# Selected configuration interaction with a rigorous bound on everything left out: 6 electrons in 5 orbitals of the cation C[C+]=NC=O with its N–C4 bond stretched to 1.65 Å

The cation C₃H₄NO⁺ (SMILES C[C+]=NC=O, with its heavy atoms numbered from the left), with its N–C4 bond stretched from 1.43 to 1.65 Å. Bond lengths in Å: C4–O 1.17; C4–H9 1.09. We keep 6 electrons in 5 localized RHF/6-31G* orbitals, and freeze the other 30. Filled in the mean field: 1 = sp(O), 2 = σ(C4–H9), 3 = π(C4–O). Empty: 4 = π*(C4–O), 5 = σ*(C4–H9). The exchange integrals (pq|pq) listed below are rounded up, to keep the repulsion positive.

H = Σ h_pq E_pq + ½ Σ (pq|rs) (E_pq E_rs − δ_qr E_ps), where E_pq = a†_p↑ a_q↑ + a†_p↓ a_q↓. It is defined by these rounded integrals, in millihartree, with h_pq = h_qp and (pq|rs) = (qp|rs) = (rs|pq). Any others are zero.
h11 = −3606, h22 = −3002, h33 = −3219, h44 = −2771, h55 = −2008, h12 = 32, h15 = −27, h25 = −251, h34 = 261
(11|11) = 896, (11|22) = 266, (11|33) = 584, (11|44) = 504, (11|55) = 264, (22|22) = 725, (22|33) = 371, (22|44) = 458, (22|55) = 650, (33|33) = 597, (33|44) = 544, (33|55) = 353, (44|44) = 564, (44|55) = 424, (55|55) = 649
(12|12) = 1, (13|13) = 61, (14|14) = 55, (15|15) = 5, (23|23) = 15, (24|24) = 42, (25|25) = 155, (34|34) = 163, (35|35) = 9, (45|45) = 25
(11|12) = 4, (11|15) = 21, (11|25) = 40, (11|34) = −208, (22|12) = −3, (22|15) = −8, (22|25) = 34, (22|34) = 106, (33|12) = −4, (33|15) = 9, (33|25) = 74, (33|34) = −89, (44|12) = −5, (44|15) = 6, (44|25) = 102, (44|34) = −5, (55|12) = −2, (55|15) = −7, (55|25) = −20, (55|34) = 88
(12|15) = 1, (12|25) = −4, (12|34) = −3, (13|14) = −54, (13|23) = −2, (13|24) = 2, (13|45) = −2, (14|23) = −4, (14|24) = −10, (14|35) = −4, (14|45) = −5, (15|25) = 3, (15|34) = −8, (23|24) = 24, (23|35) = 10, (23|45) = 17, (24|35) = 16, (24|45) = 28, (25|34) = 36, (35|45) = 13

Proved bounds are rounded outwards, and the gaps between them come from the printed numbers. Means, estimates and other approximate numbers below are rounded one at a time, so a list of them can miss its exact total in the last digit, and one that shows as zero may just be small.

Let E be the lowest energy of 6 electrons with total spin 0. Diagonalizing H among a few configurations gives an upper bound, and second-order perturbation theory estimates what the others add. The aim is to turn that estimate into a lower bound, without using any matrix element between two of the others. Write n1 = E_11, T12 = E_12 + E_21 and so on.

## A cheap bound that depends only on the occupations

Let δn = n − (2, 2, 2, 0, 0), and let X_pq be δn_p for p = q and T_pq for p < q. Let W = ½ Σ (pq|rs) X_pq X_rs, summed over p ≤ q and r ≤ s. Then H − W is a one-electron operator, which is h plus the mean field's Hartree potential, less its Hartree energy and the self-interaction ½ Σ (pr|rq) E_pq:
H − W = −13135 − 623 δn1 − 747 δn2 − 537.5 δn3 − 183.5 δn4 + 104.5 δn5 + 30 T12 + 14.5 T15 + 18.5 T25 − 65.5 T34
Completing the square on each T in W leaves a screened repulsion between the δn alone. Rounded, with its diagonal lowered until an exact Cholesky factorization shows that W − W′ is a sum of squares, it is
W′ = 282.5 δn1² + 326 δn2² + 232.5 δn3² + 236.5 δn4² + 294 δn5² + 401 δn1 δn2 + 415 δn1 δn3 + 435 δn1 δn4 + 402 δn1 δn5 + 422 δn2 δn3 + 455 δn2 δn4 + 594 δn2 δn5 + 456 δn3 δn4 + 421 δn3 δn5 + 450 δn4 δn5
Squaring a_p ± a_q and its adjoint shows that ±T_pq is at most n_p + n_q, at most 4 − n_p − n_q, and so at most 2. Bound each T in H − W by the first of these if the mean field puts fewer than two electrons in p and q, by the second if it puts more, and otherwise by 2. Then H ≥ M, where
M = −13332 − 593 δn1 − 717 δn2 − 537.5 δn3 − 183.5 δn4 + 104.5 δn5 + W′

From here on, write the occupations in a row, and measure energies from that of the mean-field determinant 22200, which is −12706. M is −626 there, so it is a poor bound by itself. But it is positive for most occupations, and only three of the 45 ways to occupy the orbitals with this spin have M ≤ 0:
22200: −626, 22110: −259, 12210: −132.5

## Completing the square on the coupling

Let P project on some chosen occupations, with all their spin couplings, and Q on the rest. Take an energy L below the M of all the rest, and let D = Q (M − L) Q and C = Q H P. Then
H − L = (D + C)† D⁻¹ (D + C) + Q (H − M) Q + [P (H − L) P − C† D⁻¹ C].
The first two terms are nonnegative, so E ≥ L whenever the small matrix in brackets is. That matrix is second-order perturbation theory, with M in its denominators in place of the true energies. In each round below, the matrix in brackets was checked to be positive in exact arithmetic, and the upper bound, which is the lowest eigenvalue of PHP rounded up, was checked too. We stop if the two bounds differ by less than 1 millihartree plus 12% of the upper bound's size. Start with P as the occupations just listed.

## Round 1

P has three states. The upper bound is 0.0, and the highest L that works is −139.3. The lowest eigenvector x of the matrix in brackets has its main weights of about 0.98 on 22200 and 0.02 on 22110.
For the main occupations outside P, the table shows the length v of the part of Hx that has them, the mean energy H̄ of that part, and how much it lowers the energy of x in perturbation theory and in the bound. The table has up to ten of them, those for which its last column is largest.

| occupations | v | H̄ | M | v²/(H̄ − L) | v²/(M − L) |
| --- | --- | --- | --- | --- | --- |
| 22020 | 176.8 | 849 | 134 | 31.6 | 114.4 |
| 22002 | 11.3 | 2142 | 1080 | 0.1 | 0.1 |
| 21201 | 7.2 | 1036 | 221.5 | 0.0 | 0.1 |
| 21111 | 66.4 | 1455 | 584.5 | 2.8 | 6.1 |
| 20220 | 37.2 | 1541 | 871 | 0.8 | 1.4 |
| 20202 | 153.7 | 1836 | 1121 | 12.0 | 18.7 |
| 20112 | 20.4 | 2366 | 1480 | 0.2 | 0.3 |
| 12111 | 14.2 | 1829 | 622 | 0.1 | 0.3 |
| 11220 | 13.8 | 1057 | 492.5 | 0.2 | 0.3 |
| 02220 | 64.6 | 1660 | 529 | 2.3 | 6.2 |

Summed over everything outside P, with unrounded values, the energy of x is lowered by about 50.1 in perturbation theory and by 148.0 in the bound.
In the table, the difference is largest for 22020, so move that into P.

## Round 2

P has four states. The upper bound is −31.2, and the highest L that works is −62.2. The lowest eigenvector x of the matrix in brackets has its main weights of about 0.97 on 22200 and 0.03 on 22020.

| occupations | v | H̄ | M | v²/(H̄ − L) | v²/(M − L) |
| --- | --- | --- | --- | --- | --- |
| 21201 | 2.9 | 1036 | 221.5 | 0.0 | 0.0 |
| 21111 | 57.6 | 1382 | 584.5 | 2.3 | 5.1 |
| 21021 | 6.5 | 1864 | 973.5 | 0.0 | 0.0 |
| 20220 | 36.9 | 1541 | 871 | 0.8 | 1.5 |
| 20202 | 152.4 | 1836 | 1121 | 12.2 | 19.6 |
| 20112 | 8.2 | 2366 | 1480 | 0.0 | 0.0 |
| 20022 | 27.3 | 2643 | 1865 | 0.3 | 0.4 |
| 12111 | 12.2 | 1809 | 622 | 0.1 | 0.2 |
| 11220 | 13.3 | 1057 | 492.5 | 0.2 | 0.3 |
| 02220 | 47.3 | 1660 | 529 | 1.3 | 3.8 |

Summed over everything outside P, with unrounded values, the energy of x is lowered by about 17.3 in perturbation theory and by 31.1 in the bound.
In the table, the difference is largest for 21111, 20202 and 02220, so move those into P.

## Round 3

P has eight states. The upper bound is −47.0, and the highest L that works is −50.7. The lowest eigenvector x of the matrix in brackets has its main weights of about 0.95 on 22200 and 0.03 on 22020.

Summed over everything outside P, with unrounded values, the energy of x is lowered by about 2.0 in perturbation theory and by 3.6 in the bound.
The two bounds are now close, so stop here.

## Result

So −12756.7 ≤ E ≤ −12753.0 is proved for this Hamiltonian. The window is 3.7 millihartree wide, against the 47 by which the upper bound lies below the mean-field determinant. Diagonalizing in floating point gives E ≈ −12755.1, which isn't part of the proof.

# The same method for 6 electrons in 5 orbitals of the cation C[C+]=NC=O with its N–C4 bond stretched to 3.30 Å

The cation C₃H₄NO⁺ (SMILES C[C+]=NC=O, with its heavy atoms numbered from the left), with its N–C4 bond stretched from 1.43 to 3.30 Å. Bond lengths in Å: C4–O 1.17; C4–H9 1.09. We keep 6 electrons in 5 localized RHF/6-31G* orbitals, and freeze the other 30. Filled in the mean field: 1 = sp(O), 2 = σ(C4–H9), 3 = π(C4–O). Empty: 4 = π*(C4–O), 5 = σ*(C4–H9). The exchange integrals (pq|pq) listed below are rounded up, to keep the repulsion positive.

H = Σ h_pq E_pq + ½ Σ (pq|rs) (E_pq E_rs − δ_qr E_ps), where E_pq = a†_p↑ a_q↑ + a†_p↓ a_q↓. It is defined by these rounded integrals, in millihartree, with h_pq = h_qp and (pq|rs) = (qp|rs) = (rs|pq). Any others are zero.
h11 = −3845, h22 = −3095, h33 = −3474, h44 = −2885, h55 = −2068, h12 = 35, h15 = −42, h25 = −235, h34 = 284
(11|11) = 918, (11|22) = 267, (11|33) = 630, (11|44) = 473, (11|55) = 247, (22|22) = 713, (22|33) = 362, (22|44) = 486, (22|55) = 638, (33|33) = 644, (33|44) = 532, (33|55) = 324, (44|44) = 565, (44|55) = 421, (55|55) = 668
(12|12) = 1, (13|13) = 70, (14|14) = 45, (15|15) = 3, (23|23) = 13, (24|24) = 54, (25|25) = 149, (34|34) = 150, (35|35) = 7, (45|45) = 25
(11|12) = 3, (11|15) = 29, (11|25) = 36, (11|34) = −204, (22|12) = −1, (22|15) = −8, (22|25) = 43, (22|34) = 104, (33|12) = −5, (33|15) = 13, (33|25) = 64, (33|34) = −112, (44|12) = −6, (44|15) = 5, (44|25) = 102, (44|34) = 18, (55|12) = 1, (55|15) = −10, (55|25) = −47, (55|34) = 83
(12|15) = 1, (12|25) = −4, (12|34) = −2, (13|14) = −53, (13|23) = −2, (13|24) = 3, (13|35) = 1, (13|45) = −1, (14|23) = −3, (14|24) = −11, (14|35) = −3, (14|45) = −5, (15|25) = 4, (15|34) = −10, (23|24) = 25, (23|35) = 8, (23|45) = 16, (24|35) = 16, (24|45) = 33, (25|34) = 33, (35|45) = 12

Let E be the lowest energy of 6 electrons with total spin 0.

## A cheap bound that depends only on the occupations

Let δn = n − (2, 2, 2, 0, 0), and let X_pq be δn_p for p = q and T_pq for p < q. Let W = ½ Σ (pq|rs) X_pq X_rs, summed over p ≤ q and r ≤ s. Then H − W is a one-electron operator, which is h plus the mean field's Hartree potential, less its Hartree energy and the self-interaction ½ Σ (pr|rq) E_pq:
H − W = −14093 − 733.5 δn1 − 876 δn2 − 644 δn3 − 322.5 δn4 − 76 δn5 + 32.5 T12 + 20.5 T15 + 32 T25 − 85 T34
Completing the square on each T in W leaves a screened repulsion between the δn alone. Rounded, with its diagonal lowered until an exact Cholesky factorization shows that W − W′ is a sum of squares, it is
W′ = 245.5 δn1² + 313 δn2² + 217 δn3² + 222 δn4² + 293 δn5² + 426 δn1 δn2 + 369 δn1 δn3 + 390 δn1 δn4 + 418 δn1 δn5 + 454 δn2 δn3 + 482 δn2 δn4 + 582 δn2 δn5 + 425 δn3 δn4 + 445 δn3 δn5 + 472 δn4 δn5
Squaring a_p ± a_q and its adjoint shows that ±T_pq is at most n_p + n_q, at most 4 − n_p − n_q, and so at most 2. Bound each T in H − W by the first of these if the mean field puts fewer than two electrons in p and q, by the second if it puts more, and otherwise by 2. Then H ≥ M, where
M = −14368 − 701 δn1 − 843.5 δn2 − 644 δn3 − 322.5 δn4 − 76 δn5 + W′

From here on, write the occupations in a row, and measure energies from that of the mean-field determinant 22200, which is −13685. M is −683 there, so it is a poor bound by itself. But it is positive for most occupations, and only five of the 45 ways to occupy the orbitals with this spin have M ≤ 0:
22200: −683, 22110: −347.5, 22101: −50, 21210: −109, 12210: −227

## Completing the square on the coupling

In each round below, the matrix in brackets was checked to be positive in exact arithmetic, and the upper bound, which is the lowest eigenvalue of PHP rounded up, was checked too. Start with P as the occupations just listed.

## Round 1

P has five states. The upper bound is 0.0, and the highest L that works is −185.4. The lowest eigenvector x of the matrix in brackets has its main weights of about 0.93 on 22200 and 0.07 on 22110.

| occupations | v | H̄ | M | v²/(H̄ − L) | v²/(M − L) |
| --- | --- | --- | --- | --- | --- |
| 22020 | 193.8 | 935 | 16 | 33.5 | 186.5 |
| 21201 | 12.1 | 989 | 108.5 | 0.1 | 0.5 |
| 21111 | 67.2 | 1366 | 443 | 2.9 | 7.2 |
| 21021 | 13.4 | 1893 | 805.5 | 0.1 | 0.2 |
| 20220 | 42.5 | 1414 | 571 | 1.1 | 2.4 |
| 20202 | 143.5 | 1785 | 948 | 10.5 | 18.2 |
| 20112 | 40.0 | 2299 | 1281.5 | 0.6 | 1.1 |
| 12111 | 19.6 | 1936 | 404 | 0.2 | 0.7 |
| 11220 | 15.0 | 1052 | 345 | 0.2 | 0.4 |
| 02220 | 63.5 | 1785 | 384 | 2.0 | 7.1 |

Summed over everything outside P, with unrounded values, the energy of x is lowered by about 51.4 in perturbation theory and by 224.5 in the bound.
In the table, the difference is largest for 22020, so move that into P.

## Round 2

P has six states. The upper bound is −24.9, and the highest L that works is −61.0. The lowest eigenvector x of the matrix in brackets has its main weights of about 0.97 on 22200 and 0.02 on 22020.

| occupations | v | H̄ | M | v²/(H̄ − L) | v²/(M − L) |
| --- | --- | --- | --- | --- | --- |
| 21111 | 55.2 | 1316 | 443 | 2.2 | 6.0 |
| 21021 | 7.6 | 1893 | 805.5 | 0.0 | 0.1 |
| 20220 | 49.0 | 1414 | 571 | 1.6 | 3.8 |
| 20202 | 147.0 | 1785 | 948 | 11.7 | 21.4 |
| 20112 | 9.5 | 2299 | 1281.5 | 0.0 | 0.1 |
| 20022 | 22.7 | 2658 | 1643 | 0.2 | 0.3 |
| 12111 | 15.5 | 1935 | 404 | 0.1 | 0.5 |
| 11220 | 14.9 | 1052 | 345 | 0.2 | 0.5 |
| 11202 | 5.6 | 2042 | 866 | 0.0 | 0.0 |
| 02220 | 38.5 | 1785 | 384 | 0.8 | 3.3 |

Summed over everything outside P, with unrounded values, the energy of x is lowered by about 17.0 in perturbation theory and by 36.2 in the bound.
In the table, the difference is largest for 21111, 20220, 20202 and 02220, so move those into P.

## Round 3

P has eleven states. The upper bound is −41.3, and the highest L that works is −44.7. The lowest eigenvector x of the matrix in brackets has its main weights of about 0.96 on 22200 and 0.03 on 22020.

Summed over everything outside P, with unrounded values, the energy of x is lowered by about 1.3 in perturbation theory and by 3.6 in the bound.
The two bounds are now close, so stop here.

## Result

So −13729.7 ≤ E ≤ −13726.3 is proved for this Hamiltonian. The window is 3.4 millihartree wide, against the 41.3 by which the upper bound lies below the mean-field determinant. Diagonalizing in floating point gives E ≈ −13727.6, which isn't part of the proof.

# The same method for one N–O σ bond and one lone pair of the singlet [N]ON

The singlet H₂N₂O (SMILES [N]ON, with its heavy atoms numbered from the left). Bond lengths in Å: O–N3 1.63. We keep 4 electrons in 5 localized RHF/cc-pVDZ orbitals, and freeze the other 20. Filled in the mean field: 1 = σ(O–N3), 2 = sp(N3). Empty: 3 = σ*(O–N3), 4 = outer sp(N3), 5 = outer hybrid(N3). Outer orbitals lie beyond the valence shells. The exchange integrals (pq|pq) listed below are rounded up, to keep the repulsion positive.

H = Σ h_pq E_pq + ½ Σ (pq|rs) (E_pq E_rs − δ_qr E_ps), where E_pq = a†_p↑ a_q↑ + a†_p↓ a_q↓. It is defined by these rounded integrals, in millihartree, with h_pq = h_qp and (pq|rs) = (qp|rs) = (rs|pq). Any others are zero.
h11 = −2299, h22 = −2116, h33 = −1712, h44 = −873, h55 = −536, h12 = −120, h13 = 173, h14 = −5, h15 = −211, h23 = 70, h24 = 344, h25 = 11, h34 = −2, h35 = 119, h45 = 14
(11|11) = 673, (11|22) = 445, (11|33) = 599, (11|44) = 407, (11|55) = 474, (22|22) = 734, (22|33) = 489, (22|44) = 630, (22|55) = 566, (33|33) = 594, (33|44) = 444, (33|55) = 489, (44|44) = 579, (44|55) = 498, (55|55) = 556
(12|12) = 22, (13|13) = 188, (14|14) = 9, (15|15) = 55, (23|23) = 35, (24|24) = 149, (25|25) = 59, (34|34) = 15, (35|35) = 65, (45|45) = 25
(11|12) = 20, (11|13) = 71, (11|15) = 81, (11|23) = −34, (11|24) = −78, (11|25) = 35, (11|34) = −11, (11|35) = −61, (11|45) = −14, (22|12) = 19, (22|13) = −135, (22|14) = −2, (22|15) = 69, (22|23) = −10, (22|24) = −192, (22|25) = −59, (22|34) = 10, (22|35) = −82, (22|45) = 7, (33|12) = 14, (33|13) = 14, (33|14) = −3, (33|15) = 78, (33|23) = −23, (33|24) = −113, (33|25) = 23, (33|34) = −9, (33|35) = −71, (33|45) = −8, (44|12) = 16, (44|13) = −108, (44|14) = −1, (44|15) = 58, (44|23) = −10, (44|24) = −154, (44|25) = −42, (44|34) = 8, (44|35) = −70, (44|45) = 1, (55|12) = 15, (55|13) = −116, (55|14) = −1, (55|15) = 60, (55|23) = −11, (55|24) = −120, (55|25) = 12, (55|34) = 6, (55|35) = −66, (55|45) = −1
(12|13) = −8, (12|14) = −3, (12|15) = 22, (12|23) = −25, (12|24) = −9, (12|25) = 7, (12|34) = 11, (12|35) = −21, (12|45) = −16, (13|14) = −6, (13|15) = −21, (13|23) = −5, (13|24) = 64, (13|25) = −5, (13|34) = −12, (13|35) = 45, (13|45) = 1, (14|15) = −2, (14|23) = 7, (14|24) = 2, (14|25) = −5, (14|34) = −8, (14|35) = 3, (14|45) = 3, (15|23) = −24, (15|24) = −41, (15|25) = 7, (15|34) = 7, (15|35) = −53, (15|45) = −13, (23|24) = 9, (23|25) = −13, (23|34) = −14, (23|35) = 24, (23|45) = 20, (24|25) = 12, (24|34) = −4, (24|35) = 54, (24|45) = −14, (25|34) = 7, (25|35) = −6, (25|45) = −10, (34|35) = −9, (34|45) = −8, (35|45) = 13

Let E be the lowest energy of 4 electrons with total spin 0.

## A cheap bound that depends only on the occupations

Let δn = n − (2, 2, 0, 0, 0), and let X_pq be δn_p for p = q and T_pq for p < q. Let W = ½ Σ (pq|rs) X_pq X_rs, summed over p ≤ q and r ≤ s. Then H − W is a one-electron operator, which is h plus the mean field's Hartree potential, less its Hartree energy and the self-interaction ½ Σ (pr|rq) E_pq:
H − W = −6182 − 536.5 δn1 − 257.5 δn2 + 15.5 δn3 + 812.5 δn4 + 1164 δn5 − 63.5 T12 + 45.5 T13 + 8.5 T14 − 9 T15 + 7.5 T23 − 9.5 T24 − 29.5 T25 − 11.5 T34 − 77.5 T35 − 0.5 T45
Completing the square on each T in W leaves a screened repulsion between the δn alone. Rounded, with its diagonal lowered until an exact Cholesky factorization shows that W − W′ is a sum of squares, it is
W′ = 209 δn1² + 199.5 δn2² + 189.5 δn3² + 183.5 δn4² + 199.5 δn5² + 385 δn1 δn2 + 382 δn1 δn3 + 348 δn1 δn4 + 394 δn1 δn5 + 362 δn2 δn3 + 366 δn2 δn4 + 380 δn2 δn5 + 334 δn3 δn4 + 371 δn3 δn5 + 347 δn4 δn5
Squaring a_p ± a_q and its adjoint shows that ±T_pq is at most n_p + n_q, at most 4 − n_p − n_q, and so at most 2. Bound each T in H − W by the first of these if the mean field puts fewer than two electrons in p and q, by the second if it puts more, and otherwise by 2. Then H ≥ M, where
M = −6401 − 473 δn1 − 194 δn2 − 73.5 δn3 + 800.5 δn4 + 1086 δn5 + W′

From here on, write the occupations in a row, and measure energies from that of the mean-field determinant 22000, which is −5687. M is −714 there, so it is a poor bound by itself. But it is positive for most occupations, and only five of the 45 ways to occupy the orbitals with this spin have M ≤ 0:
22000: −714, 21100: −566.5, 20200: −365, 12100: −298, 11200: −130.5

## Completing the square on the coupling

In each round below, the matrix in brackets was checked to be positive in exact arithmetic, and the upper bound, which is the lowest eigenvalue of PHP rounded up, was checked too. Start with P as the occupations just listed.

## Round 1

P has five states. The upper bound is −1.4, and the highest L that works is −163.1. The lowest eigenvector x of the matrix in brackets has its main weights of about 0.99 on 22000.

| occupations | v | H̄ | M | v²/(H̄ − L) | v²/(M − L) |
| --- | --- | --- | --- | --- | --- |
| 21010 | 10.5 | 1225 | 297.5 | 0.1 | 0.2 |
| 20110 | 15.6 | 1451 | 450 | 0.2 | 0.4 |
| 20020 | 147.8 | 2205 | 1343 | 9.2 | 14.5 |
| 20002 | 57.3 | 3032 | 1922 | 1.0 | 1.6 |
| 11110 | 124.8 | 1992 | 722.5 | 7.2 | 17.6 |
| 11101 | 50.4 | 1942 | 1001 | 1.2 | 2.2 |
| 11011 | 82.9 | 3021 | 1875 | 2.2 | 3.4 |
| 02200 | 199.8 | 1245 | 151 | 28.4 | 127.1 |
| 02101 | 31.1 | 2511 | 1288.5 | 0.4 | 0.7 |
| 02002 | 60.1 | 3819 | 2462 | 0.9 | 1.4 |

Summed over everything outside P, with unrounded values, the energy of x is lowered by about 51.2 in perturbation theory and by 170.0 in the bound.
In the table, the difference is largest for 02200, so move that into P.

## Round 2

P has six states. The upper bound is −29.5, and the highest L that works is −68.5. The lowest eigenvector x of the matrix in brackets has its main weights of about 0.98 on 22000 and 0.02 on 02200.

| occupations | v | H̄ | M | v²/(H̄ − L) | v²/(M − L) |
| --- | --- | --- | --- | --- | --- |
| 20110 | 14.2 | 1451 | 450 | 0.1 | 0.4 |
| 20101 | 15.8 | 1971 | 760.5 | 0.1 | 0.3 |
| 20020 | 147.0 | 2205 | 1343 | 9.5 | 15.3 |
| 20011 | 16.4 | 2574 | 1596.5 | 0.1 | 0.2 |
| 20002 | 56.4 | 3032 | 1922 | 1.0 | 1.6 |
| 11110 | 106.7 | 1985 | 722.5 | 5.5 | 14.4 |
| 11101 | 50.4 | 1939 | 1001 | 1.3 | 2.4 |
| 11011 | 78.6 | 3021 | 1875 | 2.0 | 3.2 |
| 02002 | 47.3 | 3819 | 2462 | 0.6 | 0.9 |
| 00220 | 20.5 | 3436 | 2244 | 0.1 | 0.2 |

Summed over everything outside P, with unrounded values, the energy of x is lowered by about 20.7 in perturbation theory and by 39.3 in the bound.
In the table, the difference is largest for 20020 and 11110, so move those into P.

## Round 3

P has nine states. The upper bound is −43.9, and the highest L that works is −53.4. The lowest eigenvector x of the matrix in brackets has its main weights of about 0.97 on 22000 and 0.02 on 02200.

| occupations | v | H̄ | M | v²/(H̄ − L) | v²/(M − L) |
| --- | --- | --- | --- | --- | --- |
| 21010 | 8.2 | 1225 | 297.5 | 0.1 | 0.2 |
| 20110 | 12.2 | 1451 | 450 | 0.1 | 0.3 |
| 20101 | 15.9 | 1971 | 760.5 | 0.1 | 0.3 |
| 20011 | 16.6 | 2574 | 1596.5 | 0.1 | 0.2 |
| 20002 | 54.6 | 3032 | 1922 | 1.0 | 1.5 |
| 11101 | 50.1 | 1937 | 1001 | 1.3 | 2.4 |
| 11011 | 69.3 | 3018 | 1875 | 1.6 | 2.5 |
| 02002 | 46.2 | 3819 | 2462 | 0.6 | 0.8 |
| 01210 | 13.2 | 2463 | 1180.5 | 0.1 | 0.1 |
| 00220 | 39.8 | 3436 | 2244 | 0.5 | 0.7 |

Summed over everything outside P, with unrounded values, the energy of x is lowered by about 5.6 in perturbation theory and by 9.6 in the bound.
In the table, the difference is largest for 20002, 11101, 11011, 02002 and 00220, so move those into P.

## Round 4

P has 16 states. The upper bound is −48.6, and the highest L that works is −50.2. The lowest eigenvector x of the matrix in brackets has its main weights of about 0.97 on 22000 and 0.02 on 02200.

Summed over everything outside P, with unrounded values, the energy of x is lowered by about 0.8 in perturbation theory and by 1.6 in the bound.
The two bounds are now close, so stop here.

## Result

So −5737.2 ≤ E ≤ −5735.6 is proved for this Hamiltonian. The window is 1.6 millihartree wide, against the 48.6 by which the upper bound lies below the mean-field determinant. Diagonalizing in floating point gives E ≈ −5736.4, which isn't part of the proof.